Contact forces on a line: energy bounds for ABCD with masses 1 : 2 : 2 : 3

Particles on a continuous line, at zero total momentum, have H = Σpᵢ²/2mᵢ − Σgᵢⱼ δ(xᵢ − xⱼ), with ħ = 1, masses m_A = 1, m_B = 2, m_C = 2 and m_D = 3, and couplings g_AB = 1, g_AC = 1, g_AD = 1, g_BC = 1, g_BD = −1 and g_CD = 1. Bound the bottom E of the spectrum of ABCD, and test its stability.

Bounds given as decimals are rounded outwards (lower ones down, upper ones up), and decimal values of ε down. Percentages come from the printed numbers.

Pairs. If the kinetic energy is shared out as Σaᵢⱼpᵢⱼ², with pᵢⱼ conjugate to xᵢ − xⱼ, each attractive pair contributes at least −g²/4a. With μ the reduced mass, the naive a = 1/(6μ) drops the pairs' overall motion, and Hall and Post's a = (mᵢ + mⱼ)/(2μΣm) does not. Their optimized version also mixes spectators' momenta into each pᵢⱼ (particles are numbered alphabetically). Percentages are gaps to the best upper bound, relative to its size.
The attractive pairs AB, AC, AD, BC and CD get a = (1/4, 1/4, 2/9, 1/6, 5/36) and E ≥ −1 − 1 − 9/8 − 3/2 − 9/5 = −257/40 (166%), or a = (9/32, 9/32, 1/3, 1/4, 25/96) and E ≥ −8/9 − 8/9 − 3/4 − 1 − 24/25 ≥ −4.488 (86%). With p₁₂ = (p₁ − p₂)/2 − (3/49)p₃, p₁₃ = (p₁ − p₃)/2 − (6/43)p₂ − (13/86)p₄, p₁₄ = (p₁ − p₄)/2 − (3/43)p₂ − (13/86)p₃, p₂₃ = (p₂ − p₃)/2 − (3/37)p₁ − (13/74)p₄ and p₃₄ = (p₃ − p₄)/2 + (1/10)p₂, the shares can be a = (0.3787, 0.3519, 0.3459, 0.3317, 0.2954), rounded down, and E ≥ −3.694 (53%).

Orderings. Cut space into the orderings of the particles, and split each contact's g into shares y and y′ for the two orderings that meet there. In one ordering, give the particles numbers u that step up by y from left to right. Completing the squares |∂ᵢΨ + 2mᵢuᵢΨ|², with Σmu shifted to 0, absorbs those shares and leaves the energy ε = −2[Σmu² − (Σmu)²/Σm], so E ≥ min ε. One choice is y = g/2. Another is Barta's, 2mᵢuᵢ = −∂ᵢ ln ψ for ψ = exp(−Σκᵢⱼ|xᵢ − xⱼ|) with κ = μg, and then ε is ψ's local energy. Mirror images are counted together.
Here κ = 2/3 (AB), 2/3 (AC), 3/4 (AD), 1 (BC), −6/5 (BD) and 6/5 (CD).
ordering | ε for y = g/2 | 2mu from ψ | its ε
ABCD | −71/16 | −25/12, 13/15, 7/15, 3/4 | −2.507
ABDC | −1 | −25/12, 13/15, −33/20, 43/15 | −4.867
ACBD | −23/16 | −25/12, −23/15, 43/15, 3/4 | −4.907
ACDB | −7/4 | −25/12, −23/15, 63/20, 7/15 | −4.467
ADBC | −15/16 | −25/12, 3/4, −23/15, 43/15 | −4.907
ADCB | −63/16 | −25/12, 3/4, 13/15, 7/15 | −2.507
BACD | −23/4 | −7/15, −3/4, 7/15, 3/4 | −0.484
BADC | −79/16 | −7/15, −3/4, −33/20, 43/15 | −2.844
BCAD | −95/16 | −7/15, −13/15, 7/12, 3/4 | −0.507
BDAC | −39/16 | −7/15, −63/20, 3/4, 43/15 | −4.044
CABD | −2 | −43/15, −3/4, 43/15, 3/4 | −4.484
CBAD | −95/16 | −43/15, 23/15, 7/12, 3/4 | −2.907
Halving is limited by BCAD, where u = (0, 1/2, 1, 3/2) and E ≥ −2[33/4 − (13/2)²/8] = −95/16 (146%). Barta's choice is limited by ACBD, and gives E ≥ −4.907 (103%).

Best shares. Maximizing min ε, with y + y′ ≥ g at each contact, is a convex problem, whose solution is rounded here. The last column compares its multipliers with the orderings' probabilities in the best one-term trial state, each rounded so that they add up to 1.
ordering | y | ε | probability
ABCD | 0.84, 0.23, 0.24 | −2.683 | 0.090 / 0.098
ABDC | 0.97, −0.49, 0.76 | −2.712 | 0.091 / 0.061
ACBD | 0.58, 0.77, −0.57 | −2.676 | 0.095 / 0.060
ACDB | 0.59, 0.67, −0.43 | −2.718 | 0.101 / 0.073
ADBC | 0.92, −0.51, 0.83 | −2.721 | 0.087 / 0.058
ADCB | 0.84, 0.33, 0.17 | −2.679 | 0.104 / 0.115
BACD | 0.16, 0.5, 0.33 | −2.724 | 0.079 / 0.144
BADC | 0.03, 0.37, 0.67 | −2.703 | 0.079 / 0.088
BCAD | 0.32, 0.5, 0.16 | −2.677 | 0.076 / 0.137
BDAC | −0.42, 0.63, 0.41 | −2.676 | 0.070 / 0.054
CABD | 0.42, 0.74, −0.58 | −2.736 | 0.066 / 0.044
CBAD | 0.68, 0.26, 0.08 | −2.677 | 0.062 / 0.068
So E ≥ −2.736, and with six decimals in y, E ≥ −2.698 (12%, 0.09 s).

Upper bounds. The state exp(−Σ c × gap between neighbours) is continuous if each rate c depends only on the two groups that the gap separates, and an ordering then has weight Π1/c, as does its mirror image.
Barta's ψ has c = 25/12 (A|BCD), 7/15 (B|ACD), 43/15 (C|ABD), 3/4 (D|ABC), 73/60 (AB|CD), 217/60 (AC|BD) and 4/3 (AD|BC), and the weighted mean of its unrounded ε gives E ≤ −1.673. Rates (1.9, 1.3, 2.6, 1.6, 2, 3.3, 2.1) give −2.359, and a sum of six such terms gives −2.414 (3.7 s).

Result. The same method bounds the fragments, whose energies are the break-up thresholds. For the whole cluster, −2.698 ≤ E ≤ −2.414. The thresholds obey E(ACD) ≥ −1.733, E(ABC) ≥ −1.550, E(BCD) ≥ −1.011 and E(CD) + E(AB) ≥ −0.934, and the rest are no lower than the last, so ABCD is stable by at least 0.68.